Certified correlations of a spin-½ Heisenberg strip with four sites, two pentagons and two hexagons per cell

Each cell n ∈ ℤ has spins aₙ, bₙ, cₙ and dₙ of length ½ (ħ = 1), and

H = Σₙ [aₙ·bₙ + aₙ·cₙ + cₙ·bₙ₊₁ + bₙ·aₙ₊₁ + cₙ·dₙ + dₙ·cₙ₊₁].

Bound the mean of O = bₙ·cₙ, averaged over n, in every ground state, and then other correlations.

Bounds, including those on probabilities, are rounded outwards (lower ones down, upper ones up). Widths and probabilities come from the printed bounds.

The spectrum of O runs from −0.75 to 0.25. A matrix-product state of bond dimension χ = 48 has energy at most U = −1.9555 per cell. A ground state of H is a trial state for H + tΣₙO, so if that operator's energy is at least L(t), then t⟨O⟩ ≥ L(t) − U.

For t = 2, that operator is the sum of the translates of

K = a₂·b₂ + a₂·c₂ + c₂·b₃ + b₂·a₃ + c₂·d₂ + d₁·c₂ + 2 b₂·c₂.

The sectors of K begin at −2.472 for total spin ½, −2.537 for 3/2, −1.817 for 5/2 and 2 for 7/2. So ⟨O⟩ ≥ (−2.537 + 1.9555)/2 ≥ −0.291.

Averaged over translations, any state's density matrix on the consecutive sites d₁, a₂, b₂, c₂, d₂, a₃, b₃, c₃, d₃, a₄, b₄ (written d₁…b₄) has equal marginals on its first and last seven spins. Minimizing the energy over all such matrices, at round values of t picked with hindsight from the optimization below, gives:

t | L(t) | ⟨O⟩
−2 | −2.286 | ≤ 0.166
−1 | −2.103 | ≤ 0.148
−0.5 | −2.046 | ≤ 0.181
0.5 | −2.043 | ≥ −0.175
1 | −2.099 | ≥ −0.144
2 | −2.378 | ≥ −0.212

With t optimized for each side, and shown rounded, the interval closes as follows. Each row rests on separate certificates, which are not printed. Widths are fractions of the operator's spectral range.

best cluster tried of each length, by L(0) | L(0) | best t (lower, upper) | ⟨O⟩ | width | time
b₁…c₂ | −2.50001 | 3.506, −4.0 | −0.473 to 0.224 | 70% | 0.06 s
d₁…b₃ | −2.159 | 1.55, −3.28 | −0.252 to 0.225 | 48% | 0.06 s
c₁…b₃ | −2.135 | 1.37, −2.9 | −0.217 to 0.218 | 44% | 0.1 s
d₁…d₃ | −2.100 | 1.33, −1.8 | −0.239 to 0.184 | 42% | 0.2 s
a₁…b₃ | −2.063 | 1.143, −1.3 | −0.188 to 0.165 | 35% | 0.5 s
d₁…b₄ | −2.027 | 0.90, −0.99 | −0.143 to 0.147 | 29% | 2 s

Without any U, d₁…b₄ allows −0.75 to 0.25; with U = −1.062 (χ = 1), −0.592 to 0.25; with U = −1.579 (χ = 2), −0.400 to 0.25; with U = −1.808 (χ = 4), −0.268 to 0.231; with U = −1.894 (χ = 8), −0.202 to 0.195.

The same method bounds other means. The last two columns, from the density matrix that gives L(0) and from the trial state, are uncertified.

operator | spectral range | proved on d₁…b₄ | width | at L(0) | trial state
aₙ·bₙ | 1 | −0.508 to −0.066 | 44% | −0.259 | −0.269
aₙ·cₙ | 1 | −0.419 to −0.008 | 41% | −0.231 | −0.229
cₙ·bₙ₊₁ | 1 | −0.419 to −0.008 | 41% | −0.231 | −0.209
bₙ·aₙ₊₁ | 1 | −0.672 to −0.284 | 39% | −0.532 | −0.490
cₙ·dₙ | 1 | −0.631 to −0.127 | 50% | −0.386 | −0.300
dₙ·cₙ₊₁ | 1 | −0.631 to −0.127 | 50% | −0.386 | −0.459
bₙ·cₙ | 1 | −0.143 to 0.147 | 29% | 0.002 | 0.020
dₙ·aₙ₊₁ | 1 | −0.143 to 0.216 | 36% | 0.076 | 0.116
bₙ·dₙ | 1 | −0.355 to 0.098 | 45% | −0.087 | −0.144

These averages over n have consequences. The spins bₙ and aₙ₊₁ are entangled for at least some n, as −0.284 < −0.25, the limit for separable states, and form a singlet with mean probability 53.4 to 92.2%. The signs of ⟨bₙ·cₙ⟩, ⟨dₙ·aₙ₊₁⟩ and ⟨bₙ·dₙ⟩ stay open.